Ising ladder of six spins with a uniform cavity mode

With Pauli matrices X, Y, Z, and no cut-off on the quanta, whose energy is the unit,
H = h + a†a + gV(a + a†), g = 0.2,
h = X₁ + X₂ + X₃ + X₄ + X₅ + X₆ − 0.5(Z₁Z₂ + Z₁Z₄ + Z₂Z₃ + Z₂Z₅ + Z₃Z₆ + Z₄Z₅ + Z₅Z₆),
V = Z₁ + Z₂ + Z₃ + Z₄ + Z₅ + Z₆.
Enclose the lowest energy E.

Bounds are rounded outwards (lower ones down, upper ones up). Gaps come from the printed numbers.

h has the lowest level −6.494. With |A|² = A†A, dropping |a + gV|² leaves h − 0.04V² ≥ −7.150, where
V² = 6 + 2(Z₁Z₂ + Z₁Z₃ + Z₁Z₄ + Z₁Z₅ + Z₁Z₆ + Z₂Z₃ + Z₂Z₄ + Z₂Z₅ + Z₂Z₆ + Z₃Z₄ + Z₃Z₅ + Z₃Z₆ + Z₄Z₅ + Z₄Z₆ + Z₅Z₆).
The bound ignores the commutators
C = [h, V] = −2i(Y₁ + Y₂ + Y₃ + Y₄ + Y₅ + Y₆),
D = [V, C] = −4(X₁ + X₂ + X₃ + X₄ + X₅ + X₆),
C†C = 24 + 8(Y₁Y₂ + Y₁Y₃ + Y₁Y₄ + Y₁Y₅ + Y₁Y₆ + Y₂Y₃ + Y₂Y₄ + Y₂Y₅ + Y₂Y₆ + Y₃Y₄ + Y₃Y₅ + Y₃Y₆ + Y₄Y₅ + Y₄Y₆ + Y₅Y₆).

Eigenstates have ⟨[H, Va]⟩ = ⟨(C − V)a − gV²⟩ = 0. Adding cg times this and its adjoint turns the square into |a + g(1 − c)V − gcC|², and leaves h − g²[(1 + c²)V² − c(1 − c)D + c²C†C]. Its lowest level, a lower bound on E for any c, is at least −7.095 at c = 0.1, −7.082 at 0.15, −7.079 at 0.2, −7.086 at 0.25 and −7.103 at 0.3 (near the best of eleven values tried, 20 ms in all). For c = 0.2 the operator is
h − 0.0416V² + 0.0064D − 0.0016C†C = −0.288 + 0.9744(X₁ + X₂ + X₃ + X₄ + X₅ + X₆) − 0.0128(Y₁Y₂ + Y₁Y₃ + Y₁Y₄ + Y₁Y₅ + Y₁Y₆ + Y₂Y₃ + Y₂Y₄ + Y₂Y₅ + Y₂Y₆ + Y₃Y₄ + Y₃Y₅ + Y₃Y₆ + Y₄Y₅ + Y₄Y₆ + Y₅Y₆) − 0.5832(Z₁Z₂ + Z₁Z₄ + Z₂Z₃ + Z₂Z₅ + Z₃Z₆ + Z₄Z₅ + Z₅Z₆) − 0.0832(Z₁Z₃ + Z₁Z₅ + Z₁Z₆ + Z₂Z₄ + Z₂Z₆ + Z₃Z₄ + Z₃Z₅ + Z₄Z₆).

The adiabatic bound works with the coordinate q = (a + a†)/2 instead. The zero-point energy of an oscillator of frequency κ gives a†a ≥ (1 − κ²)q² − (1 − κ)/2, and what is left can be minimized at each q. The lowest level of h + 0.4qV is concave in q, so it lies above its chords, and its slope is at most 2.4 in size. At q = 0, ±0.2, …, ±1.4 it is at least −6.494, −6.593, −6.829, −7.13, −7.467, −7.827, −8.204, −8.593. With κ = 0.25 the worst piece is −6.027 − 1.8q + 0.9375q² − 0.375, at q ≈ 0.960, so E ≥ −7.266. A finer and wider grid gives −7.265 at κ = 0.25, and a coherent state at q = 0.9 gives E ≤ −6.834.

Ritz gives −6.774 with 1 quantum, −6.884 with 2, −6.9445 with 4 and −6.9499332 with 8. From below, E ≥ x if every 64×64 pivot Fₙ = h + n − x − (n + 1)g²VFₙ₊₁⁻¹V is positive, where a completed square shows Fₙ ≥ n/2 for large n. With that and Ritz at 19 quanta, E is in [−6.9499382, −6.9499381] (0.1 s). Relative to the shift from h's level (≈ 0.456) the gaps are 44% (square), 28% (commutator) and 69% (adiabatic).

uncertified means | h | V² | D | C†C
lowest level at c = 0 | −6.36 | 19.65 | 18.48 | 8.14
at c = 0.2 | −6.32 | 20.64 | 17.89 | 8.57
Ritz state, with ⟨a†a⟩ ≈ 0.57 | −6.17 | 20.95 | 17.16 | 15.26

As g varies, with the lower bounds on the left:
g | square | commutator (c) | adiabatic (κ) | E | coherent state
0.05 | −6.528 | −6.522 (0.25) | −6.537 (0.92) | [−6.513, −6.512] | −6.493
0.1 | −6.635 | −6.610 (0.25) | −6.666 (0.7) | [−6.576, −6.575] | −6.493
0.15 | −6.832 | −6.782 (0.2) | −6.897 (0.45) | [−6.703, −6.702] | −6.544
0.2 | −7.150 | −7.079 (0.2) | −7.265 (0.25) | [−6.950, −6.949] | −6.834
0.3 | −8.323 | −8.251 (0.1) | −8.572 (0.1) | [−8.126, −8.125] | −8.095
0.4 | −10.388 | −10.338 (0.05) | −10.727 (0.05) | [−10.256, −10.255] | −10.237